⁴⁵Ti in the f7/2–p3/2–p1/2–f5/2 shell model with a quadrupole force

⁴⁵Ti is modelled as two protons and three neutrons outside an inert ⁴⁰Ca core, in the finite basis of the orbits 0f7/2, 1p3/2, 1p1/2 and 0f5/2 at ε = 0, 2.1, 4 and 6.5 MeV. They interact only through the force −0.12 MeV·(r₁r₂/b²)² P₂(cos θ₁₂) between distinct nucleons, for oscillator orbitals of length b. Bound the ground-state energy E, the lowest of 21,691 levels.

Bounds are rounded outwards (lower ones down, upper ones up). Gaps come from the printed numbers.

Some diagonal elements of the interaction V, in MeV:
f7/2–f7/2, J = 0…7: −0.58, −0.47, −0.27, −0.03, 0.19, 0.30, 0.19, −0.27
f7/2–p3/2, J = 2…5: −0.33, 0.05, 0.49, −0.59 (T = 0) and −0.36, 0.18, 0.12, 0.27 (T = 1)
p3/2–p3/2, J = 0…3: −0.49, −0.10, 0.29, −0.10
Between J = 0 pairs in f7/2, p3/2, p1/2, f5/2, V ≈ [−0.58, −0.61, 0, −0.08; −0.61, −0.49, −0.69, −0.12; 0, −0.69, 0, −0.58; −0.08, −0.12, −0.58, −0.56].

Average over all determinants of protons (f7/2)², neutrons (f7/2)³. Pair counts times means of the unrounded V, isospin 0 then 1, are 3.375·(−0.064) + 6.625·0.083 for f7/2–f7/2. With Σε = 0, this centroid gives E ≤ 0.34.

H is the sum over 10 pairs of V + (ε₁ + ε₂)/4, whose lowest eigenvalues, with their (J, T), are at least −0.882 (0, 1), −0.731 (1, 0), −0.578 (2, 1) and −0.555 (3, 0). So E ≥ 10·(−0.882) ≥ −8.82. By Sasaki's bound one pair state holds at most (5 − 1)/2 = 2 pairs, so filling the multiplets gives E ≥ 6·(−0.882) + 4·(−0.731) ≥ −8.22.

Minimizing ⟨H⟩ over two-body density matrices that obey necessary conditions gives a lower bound. Coupled to good angular momentum, the matrix has 195 entries, with ⟨T²⟩ ≥ 3/4. D, Q and G require ⟨O†O⟩ ≥ 0 for O = aa, a†a† and a†a, and T1 and T2 require ⟨O†O + OO†⟩ ≥ 0 for a†a†a† and a†a†a, in blocks labelled by the rank and isospin of O. Where a row's optimum clearly violates a block not yet imposed, one is named.
conditions | blocks, largest size | E ≥ | gap | violated eigenvalue | time
D | 14, 8 | −8.82 | 148% | G(1, 0): −0.74 | 70 ms
DQ | 28, 8 | −8.82 | 148% | G(1, 0): −0.74 | 0.1 s
DG | 30, 13 | −4.34 | 27% | T2(7/2, 1/2): −0.072 | 0.2 s
DQG | 44, 13 | −4.34 | 27% | T2(7/2, 1/2): −0.072 | 0.2 s
+T1 | 63, 61 | −4.34 | 27% | T2(7/2, 1/2): −0.072 | 2 s
+T2 | 84, 183 | −4.06 | 19% | – | 37 s
From above, Hartree–Fock (0.3 s) gives −2.57 and diagonalization (21,691 states, 2 s) gives −3.35. So −4.06 ≤ E ≤ −3.35 MeV, with the lower bound from the +T2 row, whose own certificate isn't printed. Gaps to that upper bound are shares of 3.69 MeV, the trial state's gain below the centroid.

In the trial state, the DQG certificate's squares make up its gap of 0.99 MeV (G 66%, D 34%). Of its 16 G blocks, these matter most. Listed, from unrounded values, are the lowest eigenvalue at the DQ optimum, the MeV lost if the block is dropped, its squares' value in the trial state, and the main transitions in its leading square.
block | eigenvalue | loss | value | transitions
(1, 0) | −0.74 | 1.3 | 0.10 | 75% f5/2→f7/2, 9% p1/2→p3/2, 7% f5/2→f5/2
(1, 1) | −0.08 | 0.18 | 0.14 | 66% f5/2→f7/2, 20% p1/2→p3/2, 7% f7/2→f7/2
(3, 0) | −0.74 | 0.072 | 0.17 | 39% f5/2→f7/2, 17% f5/2→p3/2, 15% p1/2→f7/2
(2, 0) | −0.51 | 0.041 | 0.12 | 85% f5/2→f7/2, 6% f5/2→p1/2, 6% p3/2→f7/2
(5, 0) | −0.74 | 0.018 | 0.12 | 43% p3/2→f7/2, 34% f5/2→f7/2, 14% f7/2→p3/2

The orbits' occupations (uncertified), and the number of pairs in the fullest J = 0 isotriplet, with I the total spin:
optimum | f7/2 | p3/2 | p1/2 | f5/2 | pairs | ⟨I²⟩
DQ | 3.97 | 0.95 | 0.07 | 0.01 | 10.00 | −198.9
DQG | 4.08 | 0.86 | 0.04 | 0.01 | 1.80 | 0.9
+T1 | 4.08 | 0.86 | 0.04 | 0.01 | 1.80 | 0.9
+T2 | 4.15 | 0.79 | 0.04 | 0.02 | 1.39 | 0.9
Hartree–Fock | 4.10 | 0.84 | 0.04 | 0.02 | 0.53 | 28.1
diagonalization | 3.97 | 0.95 | 0.05 | 0.03 | 0.72 | 3.8

The lowest level of each of these spins, with the same H, has these two lower bounds and upper bound:
I | DQG | +T2 | E ≤
1/2 | −4.34 | −4.06 | −2.44
3/2 | −4.32 | −4.04 | −3.35
5/2 | −4.26 | −3.97 | −3.22
7/2 | −4.15 | −3.87 | −3.11
9/2 | −4.00 | −3.73 | −2.69
11/2 | −3.82 | −3.54 | −2.65
13/2 | −3.59 | −3.30 | −2.14
These figures can't order I = 1/2, 5/2, 7/2, 9/2 or 11/2 against I = 3/2. Above the I = 3/2 level, I = 13/2 lies at 0.05 to 1.90 MeV.